Quantum Max Cut on a polyhedron of 10 triangles and 3 quadrilaterals, with weights

On 10 qubits, hᵢⱼ = (1 − SWAPᵢⱼ)/2 projects on a singlet. Bound the top eigenvalue λ of Σ w hᵢⱼ over the 21 edges:
w = 3 on 1–2, 1–4, 1–5
w = 2 on 2–3, 2–4, 2–5, 3–8, 4–5, 4–10, 5–6, 6–7, 9–10
w = 1 on 2–6, 3–4, 3–7, 5–10, 6–9, 7–8, 7–9, 8–9, 8–10

Bounds are rounded outwards (lower ones down, upper ones up). Percentages come from the printed bounds, and the share of λ that the matching achieves is rounded down.

Any state's score bounds λ from below. A maximum cut, {1,3,6,10} | {2,4,5,7,8,9}, misses 2–4, 2–5, 4–5, 7–8, 7–9, 8–9, and scores 27/2 as a product state. Singlets on the matching 1–5, 2–4, 3–8, 6–7, 9–10 leave 1/4 on the other edges, and score 11 + 25/4 = 17.25.

From above, a star of d edges has Σh ≤ (d+1)/2, so the positive parts of 2⟨h⟩ − 1 form a fractional matching. Its dual, yᵢ + yⱼ ≥ w with y = 2 on {1,6} and 1 on {2,3,4,5,8,9,10} (0 elsewhere), gives λ ≤ (36 + 11)/2 = 23.5.

Squares of Hermitian operators are nonnegative, and expand by h² = h and {hᵢⱼ, hᵢₖ} = (hᵢⱼ + hᵢₖ − hⱼₖ)/2. Images are under the 3 symmetries generated by (2 4 5)(3 10 6)(7 8 9).
  (7 − 4(h₁,₂ + h₁,₄ + h₁,₅))² = 49 − 24(h₁,₂ + h₁,₄ + h₁,₅) − 8(h₂,₄ + h₂,₅ + h₄,₅), weight 5
  (6 − 3(h₁,₂ + h₂,₃ + h₂,₄) − 2h₂,₅)² = 36 − 15(h₁,₂ + h₂,₃ + h₂,₄) − 11h₂,₅ − 4.5(h₁,₃ + h₁,₄ + h₃,₄) − 3(h₁,₅ + h₃,₅ + h₄,₅), weight 1, 3 images
  (4 − 3h₂,₃ − h₃,₄ − 2h₃,₈)² = 16 − 10.5h₂,₃ − 4.5h₃,₄ − 8h₃,₈ − 1.5h₂,₄ − 3h₂,₈ − h₄,₈, weight 6, 3 images
  (3 − 2(h₂,₃ + h₂,₄ + h₃,₄))² = 9 − 6(h₂,₃ + h₂,₄ + h₃,₄), weight 3, 3 images
  (3 − 2(h₃,₇ + h₃,₈ + h₇,₈))² = 9 − 6(h₃,₇ + h₃,₈ + h₇,₈), weight 8, 3 images
The weighted sum is ≥ 0, with constant 5×49 + 3×36 + 3×6×16 + 3×3×9 + 3×8×9 = 938. Dropping non-edges, each coefficient of −h should reach 48w:
  1–2, 1–4, 1–5: 5×24 + 15 + 3 + 4.5 = 142.5, short by 1.5 each
  2–3, 4–10, 5–6: 15 + 6×10.5 + 3×6 = 96
  2–4, 2–5, 4–5: 5×8 + 15 + 11 + 3 + 6×1.5 + 3×6 = 96
  2–6, 3–4, 5–10: 4.5 + 6×4.5 + 3×6 = 49.5
  3–7, 6–9, 8–10: 8×6 = 48
  3–8, 6–7, 9–10: 6×8 + 8×6 = 96
  7–8, 7–9, 8–9: 8×6 = 48
Since h ≤ 1, λ ≤ (938 + 4.5)/48 < 19.6355.

Diagonalization certifies 18.10907 ≤ λ ≤ 18.10908. Measured from the lower end, the stars are 30% off and these squares 8.4%. At level k of a hierarchy, a semidefinite program finds the best sum of squares of degree-k polynomials in Paulis or swaps:
  Pauli level 1 (15 moments): λ ≤ 23.1729, 28% off
  swap level 1 (225 moments): λ ≤ 18.6414, 2.9% off
  Pauli level 2 (225 moments, 0.1 s): λ ≤ 18.3347, 1.2% off
  swap level 1 plus products of two edges (1248 moments, 4 s): λ ≤ 18.10908, <0.001% off

Uncertified ⟨h⟩ at swap level 1 (in brackets, one of several top eigenstates, symmetrized), for one edge of each symmetry class: 0.59 (0.54) on 1–2, 0.68 (0.61) on 2–3, 0.27 (0.32) on 2–4, 0.38 (0.33) on 2–6, 0.29 (0.25) on 3–7, 0.71 (0.79) on 3–8, 0.46 (0.39) on 7–8.

Total spin 5 scores 0. For each lower total spin S, the top eigenvalue, and its bound from swap level 1 with ⟨hS²⟩ = S(S+1)⟨h⟩ imposed:
  S = 4, irrep [9,1], dimension 10 − 1 = 9: x/2 ≈ 6.722, where x³ − 24x² + 162x − 270 = 0; bound 6.735
  S = 3, irrep [8,2], dimension 45 − 10 = 35: 11.298; bound 11.771
  S = 2, irrep [7,3], dimension 120 − 45 = 75: 15.092; bound 15.597
  S = 1, irrep [6,4], dimension 210 − 120 = 90: 17.597; bound 17.925
  S = 0, irrep [5,5], dimension 252 − 210 = 42: 18.109; bound 18.610
Only S = 0 has a bound reaching λ.

By the printed squares alone, the matching achieves 17.25/19.6355 ≥ 87.8% of λ.